Rydberg blockade on a 27-site patch of the kagome lattice, at detuning Δ = 1

27 atoms sit on a triangular grid of spacing 1 (dots are empty):
 .   1   .   .   .   2   .
   3   4   5   6   7   8
 9   .  10   .  11   .  12
  13  14  15  16  17  18
 .  19   .  20   .  21   .
   .  22  23  24  25   .
 .   .  26   .  27   .   .
A radius of 2.3 blockades 125 pairs. No such pair may be doubly excited. In units of half the Rabi frequency, H = −Σ σˣᵢ − Δk on the allowed configurations, where k counts excited atoms and Δ = 1. Bound the lowest energy E₀.

Bounds, including those on Hψ/ψ, ⟨k⟩ and the cliques' levels, are rounded outwards (lower ones down, upper ones up). Widths come from the printed bounds.

Keeping the blockade only inside the cliques {1,3,4,9,10}, {2,7,8,11,12}, {5,6}, {13,14,15,19,22}, {16,17,18,21,25}, {20,23,24,26,27} enlarges the space, which can only lower the energy. Each clique is then a superatom whose drive grows as √size, with lowest level −(1 + √(1 + 4×5))/2 > −2.792 and −(1 + √(1 + 4×2))/2 = −2, so E₀ ≥ −5×2.792 − 2 = −15.96.

Off-diagonal elements are ≤ 0, so E₀ ≥ min Hψ/ψ for any ψ > 0 (Barta). The N(k) configurations with k excitations leave at most F(k) atoms free to be excited. Take ψ = 0.6ᵏ. Then Hψ/ψ (last column) is lowest for an excited set that leaves the most free:
k | N | such a set | its free atoms | F | −k/0.6 − k − 0.6F ≥
0 | 1 | {} | {1…27} | 27 | −16.2
1 | 27 | {1} | {2,6,7,8,11…27} | 21 | −15.27
2 | 226 | {1,13} | {2,6,7,8,11,12,16,17,18,20,21,23…27} | 16 | −14.94
3 | 703 | {1,13,26} | {2,6,7,8,11,12,16,17,18,21,25} | 11 | −14.6
4 | 731 | {1,6,12,13} | {20,23…27} | 6 | −14.27
5 | 199 | {1,6,12,25,26} | {13,14} | 2 | −14.54
6 | 4 | {1,6,12,13,25,26} | {} | 0 | −16
So this ψ gives E₀ ≥ −16.20. From above, ψ = 0.5ᵏ weights the rows by N×0.25ᵏ ≈ 1, 6.75, 14.1, 11.0, 2.86, 0.194, 0.000977. The unrounded weights give ⟨k⟩ ≥ 2.237, so E₀ ≤ −(1 + 2/0.5)⟨k⟩ ≤ −11.18.

Now let ψ be any function of k. Barta gives E₀ ≥ −14.62 if every ratio r(k) = ψ(k+1)/ψ(k) has F(k)r(k) ≤ 14.62 − k − k/r(k−1). Rounding each down:
  r(0) = 14.62/27 → 0.5414
  r(1) = (14.62 − 1 − 1/0.5414)/21 → 0.5606
  r(2) = (14.62 − 2 − 2/0.5606)/16 → 0.5657
  r(3) = (14.62 − 3 − 3/0.5657)/11 → 0.5742
  r(4) = (14.62 − 4 − 4/0.5742)/6 → 0.6089
  r(5) = (14.62 − 5 − 5/0.6089)/2 → 0.7042
and finally 14.62 − 6 − 6/0.7042 ≈ 0.10 ≥ 0. This is a tridiagonal eigenproblem with squared off-diagonals (k+1)F(k) = 27, 42, 48, 44, 30, 12. Rayleigh's upper bound replaces F(k) by its mean (k+1)N(k+1)/N(k), giving 27, 2²×226/27 ≈ 33.5, 3²×703/226 ≈ 28.0, 4²×731/703 ≈ 16.6, 5²×199/731 ≈ 6.81, 6²×4/199 ≈ 0.724.

Or each excited atom brings its own factor:
atoms | neighbours | factor | true occupation ≈
1, 2 | 1: {3,4,5,9,10} | 0.75 | 0.28
26, 27 | 26: {19,20,22,23,24,27} | 0.79 | 0.20
3, 8 | 3: {1,4,5,9,10,13,14} | 0.49 | 0.07
9, 12 | 9: {1,3,4,10,13,14,19} | 0.63 | 0.11
13, 18 | 13: {3,4,9,10,14,15,19,22} | 0.58 | 0.15
22, 25 | 22: {13,14,15,19,20,23,24,26} | 0.68 | 0.13
4, 7 | 4: {1,3,5,6,9,10,13,14,15} | 0.47 | 0.04
19, 21 | 19: {9,10,13,14,15,20,22,23,26} | 0.54 | 0.08
5, 6 | 5: {1,3,4,6,7,10,11,14,15,16} | 0.72 | 0.11
23, 24 | 23: {14,15,16,19,20,22,24,25,26,27} | 0.36 | 0.04
14, 17 | 14: {3,4,5,9,10,13,15,16,19,20,22,23} | 0.58 | 0.06
10, 11 | 10: {1,3,4,5,6,9,11,13,14,15,16,19,20} | 0.25 | 0.02
15, 16 | 15: {4,5,6,10,11,13,14,16,17,19,20,22,23,24} | 0.4 | 0.05
20 | 20: {10,11,14,15,16,17,19,21…27} | 0.28 | 0.02
Of the 1891 configurations, none is worse than the first of these three:
  {1,7,13,21,23} excited, none free: −5 − 1/0.75 − 1/0.47 − 1/0.58 − 1/0.54 − 1/0.36 ≥ −14.815
  {1,11,14,25,26} excited, none free: −5 − 1/0.75 − 1/0.25 − 1/0.58 − 1/0.68 − 1/0.79 ≥ −14.794
  {1,11,13,25,26} excited, none free: −5 − 1/0.75 − 1/0.25 − 1/0.58 − 1/0.68 − 1/0.79 ≥ −14.794
So E₀ ≥ −14.815, against −16.20 with one factor.

Barta's and Rayleigh's bounds, each optimized separately, with parameters counted after symmetry and widths relative to the 5.7206 that driving provably gains below −6:
  ψ(k), from the two tridiagonal eigenvalues (6 parameters): [−14.6174, −11.2729], 58%
  a factor per excited atom (14 parameters): [−14.7712, −11.5659], 56%
  × a function of k (19 parameters): [−13.4344, −11.6041], 32%
  × a factor per free atom (33 parameters, 0.1 s): [−12.1502, −11.7050], 7.8%
  × pair factors at distance 2 in the blockade graph (104 parameters, 2 s): [−11.9333, −11.7125], 3.9%
  eigenvector (all 1891 configurations): [−11.7207, −11.7206]

Eigenvectors also give E₀ ≥ −11.0741 at Δ = 0.75 and −12.4273 at 1.25. By concavity in Δ, the ground state's ⟨k⟩ lies between 4(11.7206 − 11.0741) = 2.586 and 4(12.4273 − 11.7206) = 2.8268.